Ground-state bootstrap of two planar rotors with ferromagnetic coupling

The angles φⱼ have period 2π, and nⱼ = −i ∂/∂φⱼ has no cut-off. H = n₁² + n₂² + V, with
  V = 2 cos φ₁ − 4 cos φ₂ − 6 cos(φ₁ − φ₂).
Bound the ground energy E₀ on both sides.

Bounds, including derived ones, are rounded outwards (lower ones down, upper ones up). Gaps and growth factors come from the printed numbers.

The ground state is invariant under (φ₁, φ₂) → (−φ₁, −φ₂). For an angle θ, write i[H, θ] = 2κm with [θ, m] = i, and V′ = i[m, V]. The stationarity of m sin tθ is the recursion 2κt⟨m cos tθ m⟩ = ⟨V′ sin tθ⟩ − ½κt³⟨cos tθ⟩. For instance, at t = 1:
  θ = φ₁: κ = 1, m = n₁, V′ = −2 sin φ₁ + 6 sin(φ₁ − φ₂)
    ⟨m cos θ m⟩ = −0.5 − 0.25⟨cos φ₁⟩ + 1.5⟨cos φ₂⟩ + 0.5⟨cos 2φ₁⟩ − 1.5⟨cos(2φ₁ − φ₂)⟩
  θ = φ₁ − φ₂: κ = 2, m = 0.5n₁ − 0.5n₂, V′ = −sin φ₁ − 2 sin φ₂ + 6 sin(φ₁ − φ₂)
    ⟨m cos θ m⟩ = 0.75 + 0.25⟨cos φ₁⟩ − 0.125⟨cos φ₂⟩ − 0.25⟨cos(φ₁ − φ₂)⟩ + 0.125⟨cos(2φ₁ − φ₂)⟩ − 0.25⟨cos(φ₁ − 2φ₂)⟩ − 0.75⟨cos(2φ₁ − 2φ₂)⟩
  θ = φ₂: κ = 1, m = n₂, V′ = 4 sin φ₂ − 6 sin(φ₁ − φ₂)
    ⟨m cos θ m⟩ = 1 + 1.5⟨cos φ₁⟩ − 0.25⟨cos φ₂⟩ − ⟨cos 2φ₂⟩ − 1.5⟨cos(φ₁ − 2φ₂)⟩

For a real periodic F, H is the local energy ε = (H exp F)/exp F plus a positive form in the operators ∂ⱼ − ∂ⱼF. Take
  F = −0.1 cos φ₁ + cos φ₂ + 0.9 cos(φ₁ − φ₂)
  ∂₁F = 0.1 sin φ₁ − 0.9 sin(φ₁ − φ₂)
  ∂₂F = −sin φ₂ + 0.9 sin(φ₁ − φ₂)
  ε = −1.315 + cos φ₁ − 2.91 cos φ₂ + 0.005 cos 2φ₁ − 4.2 cos(φ₁ − φ₂) + 0.5 cos 2φ₂ − 0.09 cos(2φ₁ − φ₂) + 0.9 cos(φ₁ − 2φ₂) + 0.81 cos(2φ₁ − 2φ₂)
A sum of squares proves ε ≥ −5.52, so E₀ ≥ −5.52. With more harmonics,
  F = −0.06 cos φ₁ + 1.25 cos φ₂ + 1.23 cos(φ₁ − φ₂) − 0.06 cos 2φ₂ − 0.04 cos(φ₁ − 2φ₂) − 0.06 cos(2φ₁ − 2φ₂)
  ε = −2.32155 + 0.3785 cos φ₁ − 2.3786 cos φ₂ − 0.0126 cos 2φ₁ + 0.1476 cos(φ₁ + φ₂) − 3.1448 cos(φ₁ − φ₂) + 0.53885 cos 2φ₂ + 0.0762 cos(2φ₁ − φ₂) + 1.3303 cos(φ₁ − 2φ₂) − 0.15 cos 3φ₂ + 1.0353 cos(2φ₁ − 2φ₂) − 0.2476 cos(φ₁ − 3φ₂) + 0.0072 cos 4φ₂ + 0.0072 cos(3φ₁ − 2φ₂) − 0.2976 cos(2φ₁ − 3φ₂) + 0.0096 cos(φ₁ − 4φ₂) − 0.2952 cos(3φ₁ − 3φ₂) + 0.0184 cos(2φ₁ − 4φ₂) + 0.0144 cos(3φ₁ − 4φ₂) + 0.0144 cos(4φ₁ − 4φ₂)
Now ε ≥ −5.28, so E₀ ≥ −5.28.

At level L, an operator O combines products of up to L of V's exponentials, and of up to L − 1 with one nⱼ. Every state has ⟨O†O⟩ ≥ 0, and the ground state is stationary and has ⟨O†[H, O]⟩ ≥ 0 too. The least and greatest ⟨H⟩ that they allow bound E₀, by exactly checked semidefinite duals. The gap is from the lower bound to the best trial energy, relative to the zero-point energy, E₀ − min V ≈ 2.88.

L | operators | lower, from ⟨O†O⟩ alone | lower | upper | gap | seconds
1 | 9 | −5.43 | −5.36 | none | 0.085 | 0.06
2 | 33 | −5.137 | −5.1199 | −4.63 | 0.0016 | 0.3
3 | 75 | −5.1189 | −5.115347 | −5.079 | 1.9×10⁻⁵ | 4

Trial states give E₀ ≤ −4.60 (a product state) and E₀ ≤ −5.115293 (all |nⱼ| ≤ 15). With constraints left out at level 2:

restriction | lower | distance from the best trial energy grows by
no exponential multiplies an nⱼ | −5.172 | ×12
only multiples of one term's angle | −5.1227 | ×1.6
⟨O†[H, O]⟩ ≥ 0 only at level 1, stationarity kept | −5.135 | ×4.3
no new operator uses φ₁ − φ₂ | −5.148 | ×7.1
no new operator uses φ₂ | −5.136 | ×4.5

The constraints bound other means too. The last two columns are uncertified.

mean of | certified at level 2, with ⟨H⟩ ≤ the trial energy | an optimum of ⟨O†O⟩ ≥ 0 at level 1 | product state
cos(φ₁ − φ₂) | [0.7631, 0.7708] | 0.76 | 0.71
cos φ₁ | [0.631, 0.645] | 0.57 | 0.80
cos φ₂ | [0.7828, 0.7911] | 0.77 | 0.88
n₁² | [0.468, 0.492] | 0.34 | 0.57
n₁n₂ | [−0.421, −0.408] | −0.36 | 0 within 10⁻⁴
n₂² | [0.879, 0.893] | 0.74 | 0.98

The mean of 2 cos φ₁ is provably positive, so that term is frustrated. O = −sin φ₁ − 0.9 sin φ₂ − 0.2 sin(φ₁ − φ₂) has zero mean, ⟨O[H, O]⟩ ≤ 1.197 and ⟨O²⟩ ≥ 1.16, so E₁ − E₀ ≤ 1.032 (diagonalization gives 0.889). The harmonic approximation min V + ½Σω, with min V ≈ −8 and ω ≈ 0.76, 5.24, gives −5, which is provably too high.